The three lowest ¹S levels of Be²⁺, with all forces screened at κ = 0.15

Two electrons move in continuous space around a fixed nucleus of charge 4. In atomic units,
H = p₁²/2 + p₂²/2 − 4exp(−0.15r₁)/r₁ − 4exp(−0.15r₂)/r₂ + exp(−0.15r₁₂)/r₁₂.
The ¹S sector has L = 0, even parity and symmetry in the positions of 1 and 2. Its continuum starts at E∞, the screened 1s energy of Be³⁺. Enclose its lowest levels E₁ ≤ E₂ ≤ E₃, relative to the binding energies Bₖ = E∞ − Eₖ, taking the bound on E₄ from a homotopy.

Bounds and the final ranges are rounded outwards (lower ends down, upper ends up), but Ritz values along the path to the nearest. Gaps, shortfalls and margins come from the printed numbers, unless stated otherwise.

The start. Dropping exp(−0.15r₁₂)/r₁₂ leaves H(0), two electrons in −4exp(−0.15r)/r. Counting nodes in interval arithmetic gives −7.416473444 ≤ E∞ ≤ −7.416473443. Every other orbital lies above −1.5, and twice that exceeds E∞, so below E∞ one electron stays in 1s. Screening raises a level by between 0 and 0.6:
orbital | Coulomb | screened ≥ | Coulomb + 0.6
1s | −8.00000 | −7.41648 | −7.40000
2s | −2.00000 | −1.46239 | −1.40000
3s | −0.88889 | −0.41854 | −0.28889
4s | −0.50000 | −0.10962 | 0.10000
5s | −0.32000 | −0.01486 | 0.28000
There is no 6s level below −0.006.
Adding E∞, the lowest ¹S levels of H(0) are at least −14.8330 (1s²), −8.8789 (1s2s), −7.8351 (1s3s), −7.5261 (1s4s), −7.4314 (1s5s) and −7.4225 (all the rest).

The homotopy. H(t) = H(0) + t exp(−0.15r₁₂)/r₁₂ increases with t, so a lower bound on a level holds for all later t. Each step picks a t at which level j is still under the known bound ρ on level j + 1, and bounds level j by Temple's inequality, Eⱼ ≥ ⟨H⟩ − σ²/(ρ − ⟨H⟩), for a function of 93 terms with variance σ². It starts from H(0)'s level 6, and rounds each bound down:
t | known | ⟨H(t)⟩ | σ² | new
0.26 | E₆ ≥ −7.4225 | −7.42488 | 3.49e-6 | E₅ ≥ −7.4264
1 | E₅ ≥ −7.4264 | −7.44758 | 7.04e-5 | E₄ ≥ −7.451
So the index falls from 6 to 4, and that level's Ritz value at t = 1 is −7.4478.

The lowest Ritz values along the path, in the homotopy's space of 93 terms:
t | E₁ | E₂ | E₃ | E₄ | E₅
0 | −14.8329 | −8.8788 | −7.8350 | −7.5261 | −7.4313
0.25 | −14.2545 | −8.6907 | −7.7683 | −7.5017 | −7.4251
0.5 | −13.6955 | −8.5165 | −7.7077 | −7.4806 | −7.4206
0.75 | −13.1558 | −8.3561 | −7.6530 | −7.4626 | −7.4178
1 | −12.6351 | −8.2092 | −7.6044 | −7.4478 | −7.4165

Temple and Lehmann. Take the bound on E₄ as ρ = −7.451. No level lies between E₃ and ρ, so (H − E₃)(H + 7.451) ≥ 0. Any ψ with ⟨H⟩ < −7.451 and variance σ² then gives E₃ ≥ ⟨H⟩ − σ²/(−7.451 − ⟨H⟩). Temple's bound uses the third Rayleigh–Ritz function, and Lehmann's the function that maximizes the right-hand side, among
ψ = P(Ω) exp(−4r₁ − 0.77r₂) + P(Ω − 2) exp(−6r₁ − 6r₂) + (1 ↔ 2),
where each P(n) is any polynomial of degree n in r₁, r₂, r₁₂ (absent for n < 0). The table gives the Ritz upper bound, that function's variance, the two lower bounds, and the gap from Lehmann to Ritz.
Ω | terms | Ritz | σ² | Temple | Lehmann | gap/B₃ | seconds
1 | 4 | −0.26 | 43.4 | – | – | – | 0.05
2 | 11 | −7.58 | 0.142 | −8.7 | −7.73 | 0.80 | 0.1
3 | 23 | −7.600 | 0.0823 | −8.16 | −7.656 | 0.30 | 0.3
4 | 42 | −7.60406 | 0.01132 | −7.679 | −7.6131 | 0.048 | 0.5
5 | 69 | −7.60435 | 0.00127 | −7.6127 | −7.6061 | 0.0093 | 1
6 | 106 | −7.604377 | 1.37e-4 | −7.60528 | −7.60462 | 0.0013 | 3
7 | 154 | −7.604378 | 2.27e-5 | −7.60453 | −7.604423 | 2.4e-4 | 6
Up to Ω = 1 the Ritz value exceeds −7.451, so no lower bound is given. At Ω = 3, by the unrounded values, Lehmann gives up about 0.027 in ⟨H⟩ to cut σ² from 0.0823 to 0.0100. Interval arithmetic certifies −7.604423 ≤ E₃ ≤ −7.604378, and the upper bound gives the scale B₃ ≈ 0.1879.

A certificate of 10 terms:
ψ = (1 − 2.47r₂ − 0.0242r₁₂ + 1.35r₂² − 0.303r₂³ + 0.038r₂⁴) exp(−4r₁ − 0.77r₂) + (0.322 + 0.595r₁₂ + 4.22r₂r₁₂ − 0.723r₁₂²) exp(−6r₁ − 6r₂) + (1 ↔ 2)
has ⟨H⟩ ≈ −7.5321 and σ² ≈ 0.00756. Subtracting 0.00756/0.0811 gives E₃ ≥ −7.626, which is 0.12 B₃ short of the upper bound. Refitting without each term in turn, with unrounded coefficients, multiplies the shortfall by 1.7, 1.7, 1.1, 1.7, 1.9, 2.6, 1.4, 1.3, 1.3, 1.1.

Uncertified moments of three trial functions for E₃, where a cusp is the mean logarithmic slope of ψ at contact:
function | Ritz, Ω = 3 | Lehmann, Ω = 3 | Ritz, Ω = 7
⟨r₁⟩ = ⟨r₂⟩ | 2.595 | 3.307 | 2.572
⟨r₁₂⟩ | 4.832 | 6.250 | 4.787
⟨1/r₁₂⟩ | 0.2784 | 0.1834 | 0.2909
cusp in r₁ (Kato's value: −4) | −4.006 | −4.001 | −3.999
cusp in r₁₂ (Kato's value: 0.5) | 0.409 | 0.375 | 0.492

Level 2. The lower bound on E₃, rounded down, now serves as ρ = −7.605, with
ψ = P(Ω) exp(−4r₁ − 2.5r₂) + P(Ω − 2) exp(−6r₁ − 6r₂) + (1 ↔ 2).
Ω | terms | Ritz | σ² | Temple | Lehmann | gap/B₂ | seconds
1 | 4 | −7.58 | 6.33 | – | – | – | 0.03
2 | 11 | −8.15 | 1.285 | −10.6 | −8.47 | 0.40 | 0.07
3 | 23 | −8.202 | 0.204 | −8.55 | −8.229 | 0.034 | 0.2
4 | 42 | −8.2086 | 0.0232 | −8.248 | −8.2112 | 0.0033 | 0.3
5 | 69 | −8.20921 | 0.00252 | −8.2134 | −8.20952 | 3.9e-4 | 0.7
6 | 106 | −8.209252 | 2.09e-4 | −8.20960 | −8.209302 | 6.3e-5 | 2
7 | 154 | −8.209254 | 2.66e-5 | −8.209299 | −8.209269 | 1.9e-5 | 3
Up to Ω = 1 the Ritz value exceeds −7.605, so no lower bound is given. At Ω = 2, by the unrounded values, Lehmann gives up about 0.031 in ⟨H⟩ to cut σ² from 1.285 to 0.177. So −8.209269 ≤ E₂ ≤ −8.209254, and the upper bound gives the scale B₂ ≈ 0.7928.

A certificate of 9 terms:
ψ = (r₂ − 0.1r₁ + 0.19r₁₂ − 2.1r₂² − 0.31r₂r₁₂ + 0.9r₂³ − 0.51r₂⁴) exp(−4r₁ − 2.5r₂) + (0.49 + 1.3r₂) exp(−6r₁ − 6r₂) + (1 ↔ 2)
has ⟨H⟩ ≈ −8.2057 and σ² ≈ 0.0387. Subtracting 0.0387/0.6007 gives E₂ ≥ −8.271, which is 0.078 B₂ short of the upper bound. Refitted without each term in turn, the shortfall grows by factors of 5.3, 1.6, 6.1, 5.0, 3.7, 1.8, 2.9, 16, 3.5.

What mattered for E₂. With the space at Ω = 6 restricted in one way at a time, the unrounded bounds lie this far from the unrounded Ritz value at Ω = 7, in units of B₂:
restriction | terms | Ritz above | Lehmann below
full space | 106 | 3.2e-6 | 5.9e-5
without exp(−6r₁ − 6r₂) | 84 | 1.5e-5 | 0.0011
no r₁₂ in P | 37 | 0.0049 | 0.14
even powers of r₁₂ in P | 64 | 4.1e-4 | 0.11
P linear in r₁₂ | 64 | 1.1e-4 | 0.019
P quadratic in r₁₂ | 83 | 6.9e-6 | 0.0011

Level 1. The lower bound on E₂, rounded down, now serves as ρ = −8.21, with
ψ = P(Ω) exp(−4r₁ − 4r₂) + P(Ω − 2) exp(−8.8r₁ − 8.8r₂) + (1 ↔ 2).
Ω | terms | Ritz | σ² | Temple | Lehmann | gap/B₁ | seconds
0 | 1 | −12.47 | 4.44 | −13.6 | −13.6 | 0.22 | 0.02
1 | 3 | −12.622 | 0.708 | −12.79 | −12.699 | 0.015 | 0.03
2 | 8 | −12.6347 | 0.0782 | −12.653 | −12.6443 | 0.0018 | 0.07
3 | 16 | −12.6350 | 0.0173 | −12.6390 | −12.6375 | 4.8e-4 | 0.2
5 | 47 | −12.635152 | 5.54e-4 | −12.63528 | −12.635229 | 1.5e-5 | 0.6
7 | 104 | −12.63515446 | 1.97e-5 | −12.6351590 | −12.6351569 | 4.7e-7 | 3
So −12.6351569 ≤ E₁ ≤ −12.63515446, and the upper bound gives the scale B₁ ≈ 5.219.

A certificate of 8 terms:
ψ = (1 + 0.39r₁₂ + 0.84r₂² − 0.37r₁r₂ + 0.67r₂r₁₂ − 0.4r₁₂² − 0.57r₂²r₁₂ + 0.15r₁₂³) exp(−4r₁ − 4r₂) + (1 ↔ 2)
has ⟨H⟩ ≈ −12.63270 and σ² ≈ 0.0319. Subtracting 0.0319/4.4227 gives E₁ ≥ −12.6400, which is 9.3e-4 B₁ short of the upper bound. Refitted without each term in turn, the shortfall grows by factors of 510, 24, 8.4, 3.9, 3.2, 6.0, 1.8, 2.1.

Where the slack in E₁ is. By quadrature, each range of the larger distance holds these shares of the Ritz function's probability and variance:
max(r₁, r₂) | probability at Ω = 5 | σ² at Ω = 2 | σ² at Ω = 5
below 0.1 | 0.2% | 10.7% | 7.7%
0.1 to 0.3 | 13.3% | 48.3% | 22.7%
0.3 to 0.6 | 50.8% | 19.3% | 52.4%
0.6 to 2 | 35.7% | 21.7% | 16.8%
above 2 | < 0.1% | < 0.1% | 0.4%

What the starting level buys:
start at t = 0 | steps in t | E₄ ≥ | margin over E₃'s upper bound, in B₃
E₄ ≥ −7.5261 | none | −7.5261 | 0.42
E₅ ≥ −7.4314 | 1 | −7.452 | 0.81
E₆ ≥ −7.4225 | 0.26, 1 | −7.451 | 0.82

What follows. One unit of energy is about 27.211 eV, and the approximate values come from the lower ends. The last 2 columns show how far each lower bound falls short of the best upper one, divided by that level's scale.
k | Bₖ | ≈ Bₖ in eV | H(0) | Lehmann
1 | 5.21868101 to 5.21868346 | 142 | 0.42 | 4.7e-7
2 | 0.792780 to 0.792796 | 21.6 | 0.84 | 1.9e-5
3 | 0.187904 to 0.187950 | 5.11 | 1.2 | 2.4e-4
The fourth ¹S level is bound by at most 0.035.